A few dressed operators in place of all of T1 and T2: 8 electrons in 6 orbitals of cis-dichloroethylene

cis-dichloroethylene (C₂H₂Cl₂, SMILES Cl/C=C\Cl, with its heavy atoms numbered from the left). It lies in the yz plane. Bond lengths in Å: C2–C3 1.32; C3–Cl4 1.71. We keep 8 electrons in 6 atom-centred combinations of RHF/6-31G* orbitals, and freeze the other 40. They are 1 = sp(C3→Cl4), 2 = sp(Cl4→C3), 3 = px(Cl4), 4 = p(Cl4), 5 = px(C2), 6 = px(C3).

H = Σ h_pq E_pq + ½ Σ (pq|rs)(E_pq E_rs − δ_qr E_ps), where E_pq = a_p†a_q + b_p†b_q, and a and b annihilate up and down electrons. Our bounds are for this finite model, defined by these rounded integrals, with h_pq = h_qp, (pq|rs) = (qp|rs) = (rs|pq) and all others zero. All energies are in millihartree.
h11 = −3225, h22 = −3583, h33 = −3212, h44 = −3216, h55 = −2021, h66 = −2738, h12 = −461, h14 = 15, h24 = 11, h35 = −4, h36 = −103, h56 = −139
(11|11) = 780, (11|22) = 448, (11|33) = 332, (11|44) = 334, (11|55) = 315, (11|66) = 594, (22|22) = 665, (22|33) = 511, (22|44) = 510, (22|55) = 213, (22|66) = 337, (33|33) = 534, (33|44) = 472, (33|55) = 186, (33|66) = 274, (44|44) = 528, (44|55) = 190, (44|66) = 271, (55|55) = 616, (55|66) = 338, (66|66) = 613
(12|12) = 18, (13|13) = 2, (14|14) = 4, (15|15) = 2, (16|16) = 57, (23|23) = 46, (24|24) = 46, (26|26) = 3, (34|34) = 29, (36|36) = 3, (46|46) = 1, (56|56) = 6
(11|12) = 28, (11|14) = −2, (11|24) = −1, (11|35) = 2, (11|36) = 6, (11|56) = −14, (22|12) = 35, (22|14) = −1, (22|35) = 4, (22|36) = 9, (22|56) = −4, (33|12) = 8, (33|14) = −1, (33|24) = 1, (33|35) = 3, (33|36) = 1, (33|56) = −1, (44|12) = 8, (44|14) = −1, (44|24) = 1, (44|35) = 2, (44|36) = 2, (44|56) = −2, (55|12) = −1, (55|14) = −7, (55|24) = −8, (55|35) = 4, (55|36) = −4, (55|56) = −7, (66|12) = 5, (66|14) = −1, (66|24) = −1, (66|35) = 1, (66|36) = −4, (66|56) = −7
(12|36) = 5, (13|15) = −1, (13|16) = 6, (13|23) = 2, (13|26) = 2, (14|24) = 3, (14|56) = −1, (15|16) = −6, (15|23) = −1, (16|23) = 13, (16|25) = 1, (16|26) = 2, (23|25) = 1, (23|26) = 7, (24|56) = −1

Can we bound the energy E of the lowest singlet to within 0.2 with a few well-chosen sums of cubic operators? The variational 2-RDM (two-electron reduced density matrix) lower bound, or bootstrap, is a semidefinite program. Its unknowns are the one- and two-body moments (expectation values), and it minimizes ⟨H⟩ under conditions that the true state meets. The moments that it finds, the minimizer, need not be those of any state. They can be taken real, and averaged over spin rotations and the changes of orbitals' signs that leave H unchanged. We start with the sum rules ⟨N⟩ = 8, ⟨E_pq N⟩ = 8⟨E_pq⟩ and ⟨S²⟩ = 0, and with ⟨O†O⟩ ≥ 0 for every O that removes two electrons (the P condition), adds two (Q) or moves one (G). The three-index conditions T1 and T2 are large, so we impose them only on a few chosen operators, such as eigenvectors of their matrices at the current minimizer. Each can give a separate inequality, or a row of a small matrix, which covers their combinations too. At each step we try further conditions, shortlist them by their results, and from that list keep the cheapest that meets the target, or else the cheapest that gains at least nine tenths as much as the best.

For orbital 1, say, α1 = a1†a1, β1 = b1†b1, α1′ = 1 − α1, n1 = E11, q1 = n1 − 1, S1 is its spin, and z1 and s1 project on zero and single occupation. A configuration lists the number of electrons in each orbital. The upper bound comes from a trial state, here the lowest singlet eigenvector, at −15110.652. Its main configurations, with their weights rounded down, are 112211 37.2%, 022211 16.7%, 202211 10.5%, 112220 8.8%, 112202 8.0%, 022202 4.3%. Numbers are computed in floating point unless they are called proved. Proved bounds are rounded outwards. Unproved energies and gains can be off by 1 in their last digit, as we round them so that they add up. Working uses the printed numbers, an expectation value given without working uses the unrounded moments, and a 0 may be a small number rounded.

Step 1. P, Q and G give −15111.890, which leaves a gap of 1.238. We show a few of the moments, rounded, in units of 10⁻⁴. We mostly pick ones that differ a lot from the trial state's, or that a test below depends on.
moment | meaning | trial state | minimizer
S1·S2 | spin correlation of sp(C3→Cl4) and sp(Cl4→C3) | −4279 | −4308
S1·S5 | spin correlation of sp(C3→Cl4) and px(C2) | −147 | −219
S1·S6 | spin correlation of sp(C3→Cl4) and px(C3) | 143 | 213
S2·S5 | spin correlation of sp(Cl4→C3) and px(C2) | 140 | 214
S2·S6 | spin correlation of sp(Cl4→C3) and px(C3) | −151 | −218
E23² | a pair from px(Cl4) to sp(Cl4→C3) | −112 | −178
E61² | a pair from sp(C3→Cl4) to px(C3) | −60 | −87
Against the trial state, the minimizer changes the terms of H that move no electrons by −2.18. Among the others, it saves most on moving a pair from px(Cl4) to sp(Cl4→C3) (−0.31), then a pair from sp(C3→Cl4) to px(C3) (−0.15).

Erdahl's T1 condition is ⟨O†O + OO†⟩ ≥ 0 for any sum O of products of three annihilators. The three-body terms cancel. T2 is like T1, but for products of a creator followed by two annihilators.
We count one eigenvector for each spin multiplet, and mark the quartets with a star. T1's lowest eigenvalues are −19, −16, −15, −13, −11, −7.4, −5.4, −4.1, −0.7, −0.3. T2's lowest eigenvalues are −32, −29, −29, −27, −26, −22, −22, −19*, −19, −19. The lowest eigenvector of T2 begins 0.42 a5†b6a2 + 0.40 a6†b6a1 − 0.33 b2†b6b5 + 0.28 b5†b6b2 − 0.28 a1†b6a6. These terms carry 60% of its weight, and on their own give ⟨O†O + OO†⟩ = 578, so the small terms are what makes it negative.

To find the numbered tests, we scan thousands of simple three-index inequalities at the minimizer, and pick a few that it breaks, favouring short ones with a large estimated gain.

(1) This tests the spins and occupations of sp(C3→Cl4), sp(Cl4→C3) and px(C3) with the T2 operators u = b2†a1a2 and v = b6†a1a6, writing (u,v) for ⟨u†v + vu†⟩.
(u,u) = ⟨α1α2β2′ + α1′α2′β2⟩ = ⟨β2 + α1α2 − α1β2 − α2β2⟩ = 5532 + 8 − 2880 − 2659 = 1
(v,v) = ⟨α1α6β6′ + α1′α6′β6⟩ = ⟨β6 + α1α6 − α1β6 − α6β6⟩ = 5143 + 2292 − 2150 − 1798 = 3487
(u,v) = ⟨−a2†b6†b2a6⟩ = −145
For O = 20u + v, (O,O) = 400(1) + 3487 + 40(−145) = −1913, which is impossible. The trial state gives 1426.

T2′ extends T2 by letting each of its two squares add its own single annihilators, on any of the same orbitals, to O. Three sets in braces give the orbitals for each of O's three factors. Eigenvectors halfway to the trial state are taken at the mean of its moments and the minimizer's.
A condition's cost is its number of Lagrange multipliers: one for an equation or inequality, and r(r + 1)/2 for each spin block with r rows, which makes 2034 for P, Q and G. Its gain is the rise in the bound when we add it and solve again.
To search for good orbitals for a type of condition, we estimate the gains of many choices, solve with up to three of the most promising, and list the best. Other candidates may just take the orbitals of a numbered test. In all we solve with 12 conditions, and list 11.
condition | cost | gain
lowest T1 eigenvector | 1 | 0.521
lowest T2 eigenvector | 1 | 0.531
(1) with any coefficients | 3 | 0.202
8 lowest T1 eigenvectors as separate inequalities | 8 | 0.538
8 lowest T2 eigenvectors as separate inequalities | 8 | 0.605
11 lowest T1 eigenvectors as separate inequalities | 11 | 0.538
8 lowest T2 eigenvectors as one matrix | 29 | 0.620
8 lowest T2 eigenvectors halfway to the trial state as one matrix | 29 | 0.760
8 lowest T1 eigenvectors as one matrix | 36 | 0.577
T2′ on the commutators [H, a_p] | 171 | 0.000
T1 on {1,5}{1,2,6}{2,5,6} | 181 | 0.399
We keep the 8 lowest T2 eigenvectors halfway to the trial state as one matrix, and the gap falls to 0.478.

Step 2. The unit is now 10⁻⁵.
moment | meaning | trial state | minimizer
s5 | px(C2) singly occupied | 68343 | 68587
s6 | px(C3) singly occupied | 66659 | 66858
S5·S6 | spin correlation of px(C2) and px(C3) | −48357 | −48493
E63 | an electron from px(Cl4) to px(C3) | 23479 | 23597
E21E63 | electrons from sp(C3→Cl4) to sp(Cl4→C3) and from px(Cl4) to px(C3) | 26319 | 26549

T1's lowest eigenvalues are −40, −30, −30, −24, −15, −9.2, −5.7, −4.9, −0.6. T2's lowest eigenvalues are −61, −61, −50, −49, −47, −43, −42, −41*, −38, −34.

(2) This tests the amplitude for moving two electrons from sp(C3→Cl4) and px(Cl4) to sp(Cl4→C3) and px(C3) with the T2 operators u = b1†a5a6, v = b2†a3a5 and w = b1†a1a2.
(u,u) = ⟨β1′α5α6 + β1α5′α6′⟩ = ⟨β1 − β1α5 − β1α6 + α5α6⟩ = 1955
(v,v) = ⟨β2′α3α5 + β2α3′α5′⟩ = ⟨α5 + β2α3′ − β2α5 − α3′α5⟩ = 22958
(w,w) = ⟨α1β1′α2 + α1′β1α2′⟩ = ⟨β1 − α1β1 + α1α2 − β1α2⟩ = 51
(u,v) = ⟨a6†b2†b1a3⟩ = 6738
(u,w) = ⟨a5†a6†a2a1⟩ = 11
(v,w) = 0
For O = 7u − 2v − w, (O,O) = 49(1955) + 4(22958) + 51 − 28(6738) − 14(11) + 4(0) = −1140, which is impossible. The trial state gives 435.

We solve with 11 conditions, and list 10.
condition | cost | gain
lowest T1 eigenvector | 1 | 0.031
(2) with any coefficients | 6 | 0.040
8 lowest T1 eigenvectors as separate inequalities | 8 | 0.074
8 lowest T2 eigenvectors as separate inequalities | 8 | 0.102
7 lowest T1 eigenvectors halfway to the trial state as one matrix | 28 | 0.105
8 lowest T2 eigenvectors as one matrix | 29 | 0.118
8 lowest T2 eigenvectors halfway to the trial state as one matrix | 29 | 0.149
8 lowest T1 eigenvectors as one matrix | 36 | 0.106
8 lowest T2 eigenvectors in one matrix with those kept | 108 | 0.155
T1 on {5}{1,3,6}{2,5,6} | 120 | 0.054
We keep the 8 lowest T2 eigenvectors halfway to the trial state as one matrix, and the gap falls to 0.329.

Step 3.
moment | meaning | trial state | minimizer
q5 | excess electrons in px(C2) | 2991 | 2856
q6 | excess electrons in px(C3) | 2920 | 3104
z4 | p(Cl4) empty | 21 | 26
E63 | an electron from px(Cl4) to px(C3) | 23479 | 23556
E24E41 | electrons from p(Cl4) to sp(Cl4→C3) and from sp(C3→Cl4) to p(Cl4) | −1 | −6

T1's lowest eigenvalues are −32, −27, −21, −17, −9.3, −8.6, −1.7, −0.7. T2's lowest eigenvalues are −55, −46, −39, −38, −35, −33, −33*, −31, −30, −30*. The lowest eigenvector of T2 begins 0.28 b1†b6b5 − 0.25 a1†b5a5 + 0.25 a1†b6a6 − 0.24 a2†b2a2 + 0.23 a1†b1a1. These terms carry 31% of its weight, and on their own give ⟨O†O + OO†⟩ = 5956.

(3) This tests the amplitude for moving an electron from sp(C3→Cl4) to sp(Cl4→C3) with the T2′ operators u = b4†b2a4, v = b4†b1a4 and w = α4′a2.
(u,u) = ⟨β2α4β4′ + β2′α4′β4⟩ = ⟨α4′ − β2α4′ + β2β4′ − α4′β4′⟩ = −0.1, which is already impossible
(v,v) = ⟨β1α4β4′ + β1′α4′β4⟩ = ⟨α4′ − β1α4′ + β1β4′ − α4′β4′⟩ = 0.7
(w,w) = ⟨α2α4′ + α2′α4′⟩ = ⟨α4′⟩ = 26.7
(u,v) = ⟨−b2†b1α4′ + b2†b1β4′⟩ = −1.2
(u,w) = ⟨a2†b4†b2a4⟩ = −0.9
(v,w) = ⟨a2†b4†b1a4⟩ = −1.2
For O = 11u + 8v + w, (O,O) = 121(−0.1) + 64(0.7) + 26.7 + 176(−1.2) + 22(−0.9) + 16(−1.2) ≈ −191, which is impossible. The trial state gives 160. Mixing in 191/351 ≈ 54% of the trial state would repair it, so alone it can close at most that much of the gap.

condition | cost | gain
lowest T2 eigenvector | 1 | 0.026
(3) alone | 1 | 0.001
8 lowest T1 eigenvectors as separate inequalities | 8 | 0.054
8 lowest T2 eigenvectors as separate inequalities | 8 | 0.074
6 lowest T1 eigenvectors halfway to the trial state as one matrix | 21 | 0.079
8 lowest T2 eigenvectors as one matrix | 29 | 0.079
8 lowest T1 eigenvectors as one matrix | 36 | 0.076
T2′ on the commutators [H, a_p] | 171 | 0.000
8 lowest T2 eigenvectors in one matrix with those kept | 237 | 0.141
We keep the 8 lowest T2 eigenvectors in one matrix with those kept, and the gap falls to 0.188.

These three additions cost 295, and meet the target. Leaving out each addition in turn would lose 0.000, 0.000 and 0.141. So step 1's addition, the costliest that the target can spare, could now be dropped, which would save 29 and leave a gap of 0.188. For comparison, P, Q and G would leave 0.241 with all of T1 at a cost of 2695, or 0.011 with all of T2′ at a cost of 30201.

For the conditions that we kept, the Lagrange multipliers write H as a constant plus terms with nonnegative expectation values (a sum-of-squares certificate, too long to print). Rounding them and the trial state, checking in exact arithmetic and rounding the result outwards proves −15110.841 ≤ E ≤ −15110.651.
Evaluating the certificate in the trial state shows where the remaining gap is, rounded so as to add up: 0.005 in P, 0.036 in Q, 0.082 in G and 0.065 in step 3's addition. The other conditions have under 0.001 each.